Young-diagram inequalities for the SU(4) chain of corner-sharing triangular bipyramids

For each n ∈ ℤ, the sites aₙ, bₙ, cₙ and dₙ have four states (colours), P swaps two sites, and

H = Σₙ [P(aₙ, bₙ) + P(aₙ, cₙ) + P(aₙ, dₙ) + P(bₙ, aₙ₊₁) + P(cₙ, aₙ₊₁) + P(dₙ, aₙ₊₁) + 2 [P(bₙ, cₙ) + P(bₙ, dₙ) + P(cₙ, dₙ)]].

Bound the ground-state energy per cell, e, in exact rationals.

Bounds are rounded outwards (lower ones down, upper ones up). The gap and percentages come from the printed bounds.

Averaged over n, let x = ⟨P(aₙ, bₙ) + P(aₙ, cₙ) + P(aₙ, dₙ) + P(bₙ, aₙ₊₁) + P(cₙ, aₙ₊₁) + P(dₙ, aₙ₊₁)⟩/6 and y = ⟨P(bₙ, cₙ) + P(bₙ, dₙ) + P(cₙ, dₙ)⟩/3, so that e = 6x + 6y. A block here is two groups of sites, with one coupling inside each and one between them. The sum P(A) of all swaps in a group equals Σ(column − row) over the boxes of its Young diagram, which has at most four rows and is written by row lengths. The swaps across are P(A; B) = P(A ∪ B) − P(A) − P(B), and α⊗β → γ gives the diagrams of A, B and A ∪ B. A block's lowest level, averaged over its images under the lattice's symmetries, is a linear inequality on the means, and a linear program combines these.

Single bonds give x ≥ −1 and y ≥ −1, so e ≥ −6 − 6 = −12. Such blocks of three or four gain nothing in x and y alone.

Blocks of five sites:
- 3P(b₁, c₁, d₁; a₁, a₂) + P(b₁, c₁, d₁) is least for [111]⊗[2] → [2111], at 3(−5 + 3 − 1) + (−3) = −12, tied with [21]⊗[11] → [2111], so 6x + y ≥ −4 (the last optimum had −7).
Then e = (6x + y) + 5y ≥ −4 − 5 = −9. An optimal point is x = −1/2, y = −1. Such blocks of six gain nothing in x and y alone.

All two-group blocks of up to six among seven consecutive sites (ordered a₁, b₁, c₁, d₁, a₂, …), with 7 unknowns, stay at −9.

From above, take products of antisymmetrized blocks. A swap is −1 inside one, and between blocks its mean is the chance of equal colours. Periods of 1, 2 and 3 cells were searched.
- Single sites, repeated every cell: give colour 1 to a₁, colour 2 to b₁, colour 3 to c₁ and colour 4 to d₁. Then x = 0 and y = 0, so e ≤ 0.
- Pairs, repeated every cell: antisymmetrize a₁b₁ in colours {1, 2} and c₁d₁ in colours {3, 4}. Then x = (−1 + 4×0 + 1/2)/6 = −1/12 and y = (2×0 − 1)/3 = −1/3, so e ≤ −5/2 = −2.5.
- Up to four sites, repeated every cell: antisymmetrize a₁b₁c₁d₁ in a singlet. Then x = (−3×1 + 3×1/4)/6 = −3/8 and y = −1, so e ≤ −33/4 = −8.25.

Numerically, weighted clusters of 8 sites certify e ≥ −9.00001 (0.4 s for the best cluster tried), and a matrix-product state of bond dimension 32 certifies e ≤ −8.466 (11 s). The gap between the rational bounds −9 and −33/4 is 0.750, about 6.5% of the best upper bound's depth below the infinite-temperature energy of 3.

The matrix-product state has x = −0.411 and y = −1.000 (uncertified).

With coupling J on the y bonds, e = 6x + 3Jy. Other blocks then matter too:
- P(b₁, c₁, d₁, b₂, c₂; a₂) is least for [221]⊗[1] → [2211], at −5 + 2 = −3, tied with [311]⊗[1] → [3111], so x ≥ −3/5.

J | optimal x, y | e ≥
0 to 1/3 | −3/5, −2/5 | −18/5 − (6/5)J
1/3 to 4 | −1/2, −1 | −3 − 3J